Ten quantum particles joined as a tree with seven leaves: bounds from springs

Ten distinguishable particles of mass 1 move in the two-dimensional continuum at zero total momentum. They are bonded along 1–2, 1–3, 1–4, 1–5, 1–6, 2–7, 2–9, 2–10, 7–8, and H = Σpᵢ²/2mᵢ + Σ_bonds v(r), with ħ = 1. Bound the ground-state energy E for v = −1/r and v = r^(3/2).

Bounds are rounded outwards (lower ones down, upper ones up), and the constants in their formulas in the safe direction. Percentages come from the printed numbers.

If the kinetic energy is at least Σap², with each p conjugate to its bond, then E is at least the sum of the lowest levels e(a) of ap² + v. The naive split divides each particle's 1/2m equally among its bonds. Any springs kr²/2 on the bonds give a split that wastes nothing: if their ground state has ⟨r²⟩ = D on a bond, then a = kD²/2 and p = Σₗ⟨rₗ·r⟩pₗ/⟨r²⟩ (optimized Hall–Post). In the tables D, a and e are rounded down in turn, and sums count each bond of a row. For k = 1 the normal modes' z = ω² solve (z − 1)⁴(z⁵ − 14z⁴ + 65z³ − 114z² + 64z − 10) = 0, and are 0.259, 0.575, 1, 1, 1, 1, 2.38, 4.45, 6.33, so Σω = ΣD ≈ 11.44.
bonds | naive a | D | a
1–2 | 1/10 + 1/8 = 9/40 | 1.112826 | 0.619190
1–3, 1–4, 1–5, 1–6 | 1/10 + 1/2 = 3/5 | 1.285684 | 0.826491
2–7 | 1/8 + 1/4 = 3/8 | 1.226298 | 0.751903
2–9, 2–10 | 1/8 + 1/2 = 5/8 | 1.300936 | 0.846217
7–8 | 1/4 + 1/2 = 3/4 | 1.352998 | 0.915301

For v = −1/r, scaling gives e(a) = −1/a. The best springs obey k ∝ 1/D^(3/2), solved by iteration (0.2 s) and rounded.
bond | naive e | e at k = 1 | tuned k | D | a | e
1–2 | −4.4445 | −1.6151 | 1 | 1.1736 | 0.6886 | −1.4523
1–3 (×4) | −1.6667 | −1.2100 | 0.6 | 1.6481 | 0.8148 | −1.2273
2–7 | −2.6667 | −1.3300 | 0.72 | 1.4601 | 0.7674 | −1.3032
2–9 (×2) | −1.6000 | −1.1818 | 0.58 | 1.6888 | 0.8270 | −1.2092
7–8 | −1.3334 | −1.0926 | 0.46 | 1.9681 | 0.8908 | −1.1226
Summing over bonds gives E ≥ −18.3114 (naive), −11.2413 (k = 1) and −11.2057 (tuned k). Parabolas α + 0.384 kr²/2 that touch v lie above it, so envelope theory gives Σα + Σω ≤ −8.4058 + 9.0449 × √0.384, and E ≤ −2.8008. A Gaussian with variances sD has ⟨H⟩ ≤ 2.2613/s − 8.9213/√s, so E ≤ −8.7990 at s = 0.257. Write it as exp(−ρ²/4s). Any function of this hyperradius ρ sees at most −0.50252∇² − 36.246/ρ in 18 dimensions, the operator that reproduces those terms, so E ≤ −9.0462. On a tree, a product of two-body ground states has no cross terms, so E ≤ 9 e(1) ≤ −9.0000.
Thus −11.2057 ≤ E ≤ −9.0462. Relative to the best upper bound, the three splits fall short by 102%, 24% and 24%, and the envelope misses by 69%. Tuning the springs closes 2% of the gap left at k = 1.

For v = r^(3/2), scaling gives e(a) ≥ 1.88446 a^(3/7). The best springs obey k ∝ 1/D^(1/4), solved by iteration (0.1 s) and rounded.
bond | naive e | e at k = 1 | tuned k | D | a | e
1–2 | 0.994 | 1.534506 | 1 | 1.117782 | 0.624718 | 1.540362
1–3 (×4) | 1.513 | 1.736670 | 0.96 | 1.311530 | 0.825653 | 1.735916
2–7 | 1.237 | 1.667682 | 0.97 | 1.245417 | 0.752265 | 1.668026
2–9 (×2) | 1.540 | 1.754315 | 0.96 | 1.326794 | 0.844983 | 1.753218
7–8 | 1.665 | 1.814321 | 0.95 | 1.387326 | 0.914219 | 1.813402
Summing over bonds gives E ≥ 13.028 (naive), 15.471819 (k = 1) and 15.471890 (tuned k). Parabolas α + 1.54 kr²/2 that touch v lie above it, so envelope theory gives Σα + Σω ≤ 2.321 + 11.228 × √1.54, and E ≤ 16.255. A Gaussian with variances sD has ⟨H⟩ ≤ 2.80688/s + 16.8773 s^(3/4), so E ≤ 15.488 at s = 0.423. Functions of its hyperradius see at most −0.623752∇² + 1.95133 ρ^(3/2) in 18 dimensions, so E ≤ 15.486. On a tree, a product of two-body ground states has no cross terms, so E ≤ 9 e(1) ≤ 16.961, as e(1) ≤ 1.88447.
Thus 15.471890 ≤ E ≤ 15.486. Relative to the best upper bound, the three splits fall short by 16%, 0.092% and 0.091%, and the envelope misses by 5.0%. Tuning the springs closes under 1% of the gap left at k = 1.